Bosons with frustrated hopping on the face-centred cubic lattice at filling 1/2

Each site of the infinite face-centred cubic lattice holds any number of bosons, n = b†b. A site has 12 neighbours.
H = Σ_⟨ij⟩ K_ij + Σ u_i, with K_ij = b_i†b_j + h.c. and u = 6n(n − 1).
Bound e, the lowest energy per site at mean density ⟨n⟩ = 1/2.

Bounds and percentage ranges are rounded outwards (lower ends down, upper ends up). Gaps and other percentages come from the printed numbers.

Anderson's bound writes H as a sum of overlapping cluster Hamiltonians h, each at least its lowest level. A chemical potential handles the density: replacing u by v = u + 7n shifts e by 3.5. Each h conserves N = Σ n, so small N can be diagonalized (levels at or near the minimum are rounded down, to certified floors). For the tail of large N, h is bounded by a sum of one-site floors, since ±K_ij ≤ n_i + n_j.
A bond has h = K₁₂ + (1/12)(v₁ + v₂). On |0, 2⟩, |1, 1⟩, |2, 0⟩ it is [13/6, √2, 0; √2, 7/6, √2; 0, √2, 13/6]. For N = 0…2 the lowest levels are 0, −0.4167, −0.395. For whole n the floor is 0.5n² − (11/12)n ≥ 0.6n − 31/30 on each end, so h ≥ 0.6N − 31/15, which is at least −0.2667 from N = 3 on. So e ≥ −3.5 + 6 × (−0.4167) ≥ −6.001.

Trial states bound e from above. The best Gutzwiller product of one-site states that was found has probabilities P(0), P(1), … ≈ 0.523, 0.455, 0.022, <0.001, … with |⟨b⟩| = 0.63; its phases are optimized over a 2-site cell. From its unrounded amplitudes, on-site energy 0.277 and hopping −1.608 give e ≤ −1.331. Products of clusters of 2 sites, holding 1/12 of the bonds, give −1.345. Those of 3 and 1 sites, holding 1/8 of the bonds, give −1.349. Those of 4 sites, holding 1/4 of the bonds, give −1.362.

In the table, a cluster's bonds first have equal weights within a class, each with its share of its ends. Then each u, n and bond gets its own weight. The chemical potential is optimized for every entry. Sectors up to the listed N are certified one by one. A 4-clique is four mutually bonded sites, and also counts as two triangles on one bond. Gaps from the reweighted bounds to −1.362 are relative to T = 1.62, the size of the hopping energy in the cluster product.
clusters | sites | N ≤ | states in the largest sector | e ≥ (equal) | e ≥ (reweighted) | gap | seconds
bonds | 2 | 24 | 25 | −6.001 | −6.001 | 286% | 0.1
pairs of adjacent bonds | 3 | 5 | 21 | −5.481 | −5.479 | 254% | 0.09
triangles | 3 | 6 | 28 | −2.562 | −2.562 | 74% | 0.08
4-cliques | 4 | 9 | 220 | −2.001 | −2.001 | 39% | 0.3
two triangles on one bond | 4, 4, 4 | 9 | 220 | −2.882 | −2.001 | 39% | 3

At the optimum the 4-site cluster has N = 2, and P(n) ≈ 0.500, 0.500, <0.001, …, against 0.521, 0.458, 0.021, <0.001, … in the cluster product. Thus −2.001 ≤ e ≤ −1.362, and the Gutzwiller bound is too high by 1.9% to 42% of T.

With the hopping scaled by s, using reweighted 4-cliques:
s | e ≥ | Gutzwiller e ≤ | its largest |⟨b⟩|
1/4 | −0.501 | −0.271 | 0.54
1/2 | −1.001 | −0.586 | 0.58
3/4 | −1.501 | −0.942 | 0.61
5/4 | −2.501 | −1.744 | 0.65
3/2 | −3.001 | −2.174 | 0.66
2 | −4.001 | −3.071 | 0.68
As e is concave in s, the true hopping energy at s = 1 is at least (−4.001 + 1.362)/1 = −2.639 and at most (−1.362 + 0.501)/0.75 = −1.148.